The least kinetic energy at given moments

(a) A state of a particle in three dimensions has ⟨1/r²⟩ = 66/185, ⟨1/r⟩ = 87/185, ⟨r⟩ = 207/74 and ⟨r²⟩ = 1764/185. Bound the least possible value T of ‖∇ψ‖² for such a state, with ‖ψ‖ = 1.
(b) As in (a), with ⟨1/r²⟩ = 26/101, ⟨1/r⟩ = 42/101, ⟨r⟩ = 615/202 and ⟨r²⟩ = 1116/101.

Bounds are rounded outwards (lower ones down, upper ones up). Gaps and percentages come from the rounded numbers as printed.

(a) Every real W(r) gives T ≥ ⟨div W − W²⟩, where div W = W′ + 2W/r. For W = ΣaᵢWᵢ that is a·b − a·Ma, with bᵢ = ⟨div Wᵢ⟩ and Mᵢⱼ = ⟨WᵢWⱼ⟩, and it is largest at Ma = b/2.

Take W₁ = 1:
  b₁ = ⟨2/r⟩ = 174/185
  M₁₁ = 1
The best field is W = 87/185, so T ≥ ((87/185)·(174/185))/2 = 7569/34225 > 0.22115.

Add W₂ = r:
  b₂ = 3
  M₁₂ = ⟨r⟩ = 207/74
  M₂₂ = ⟨r²⟩ = 1764/185
The best field is W = 1684r/15609 + 4383/26015, so T ≥ ((4383/26015)·(174/185) + (1684/15609)·3)/2 > 0.24106.

Add W₃ = 1/r:
  b₃ = ⟨1/r²⟩ = 66/185
  M₁₃ = ⟨1/r⟩ = 87/185
  M₂₃ = 1
  M₃₃ = ⟨1/r²⟩ = 66/185
The best field is W = 20850r/239489 + 469113/1676423 − 189267/(1676423r), so T ≥ ((469113/1676423)·(174/185) + (20850/239489)·3 − (189267/1676423)·(66/185))/2 > 0.24204.

The given moments are those of ψ = (1 + r + r²/2)φ with φ = e^(−r), as follows from ⟨rⁿ⁺¹⟩/⟨rⁿ⟩ = (n + 3)/2 under φ². In those averages
  norm = ⟨r⁴/4 + r³ + 2r² + 2r + 1⟩ = 45/8 + 15/2 + 6 + 3 + 1 = 185/8
  kinetic = ⟨r⁴/4⟩ = 45/8
so T ≤ (45/8)/(185/8) = 9/37 < 0.24325.

So 0.24204 ≤ T ≤ 0.24325, a gap of 0.50% of the upper bound. The successive lower bounds 0.22115, 0.24106 and 0.24204 reach 90.9%, 99.10% and 99.50% of it.

(b) Take W₁ = 1:
  b₁ = ⟨2/r⟩ = 84/101
  M₁₁ = 1
The best field is W = 42/101, so T ≥ ((42/101)·(84/101))/2 = 1764/10201 > 0.17292.

Add W₂ = r:
  b₂ = 3
  M₁₂ = ⟨r⟩ = 615/202
  M₂₂ = ⟨r²⟩ = 1116/101
The best field is W = 3182r/24213 + 127/8071, so T ≥ ((127/8071)·(84/101) + (3182/24213)·3)/2 > 0.20366.

Add W₃ = 1/r:
  b₃ = ⟨1/r²⟩ = 26/101
  M₁₃ = ⟨1/r⟩ = 42/101
  M₂₃ = 1
  M₃₃ = ⟨1/r²⟩ = 26/101
The best field is W = 16498r/164117 + 32124/164117 − 67845/(328234r), so T ≥ ((32124/164117)·(84/101) + (16498/164117)·3 − (67845/328234)·(26/101))/2 > 0.20558.

The given moments are those of ψ = (1 + r + r²)φ with φ = e^(−r), as follows from ⟨rⁿ⁺¹⟩/⟨rⁿ⟩ = (n + 3)/2 under φ². In those averages
  norm = ⟨r⁴ + 2r³ + 3r² + 2r + 1⟩ = 45/2 + 15 + 9 + 3 + 1 = 101/2
  kinetic = ⟨r⁴ − 2r³ + r²⟩ = 45/2 − 15 + 3 = 21/2
so T ≤ (21/2)/(101/2) = 21/101 < 0.20793.

So 0.20558 ≤ T ≤ 0.20793, a gap of 1.1% of the upper bound. The successive lower bounds 0.17292, 0.20366 and 0.20558 reach 83%, 97.9% and 98.9% of it.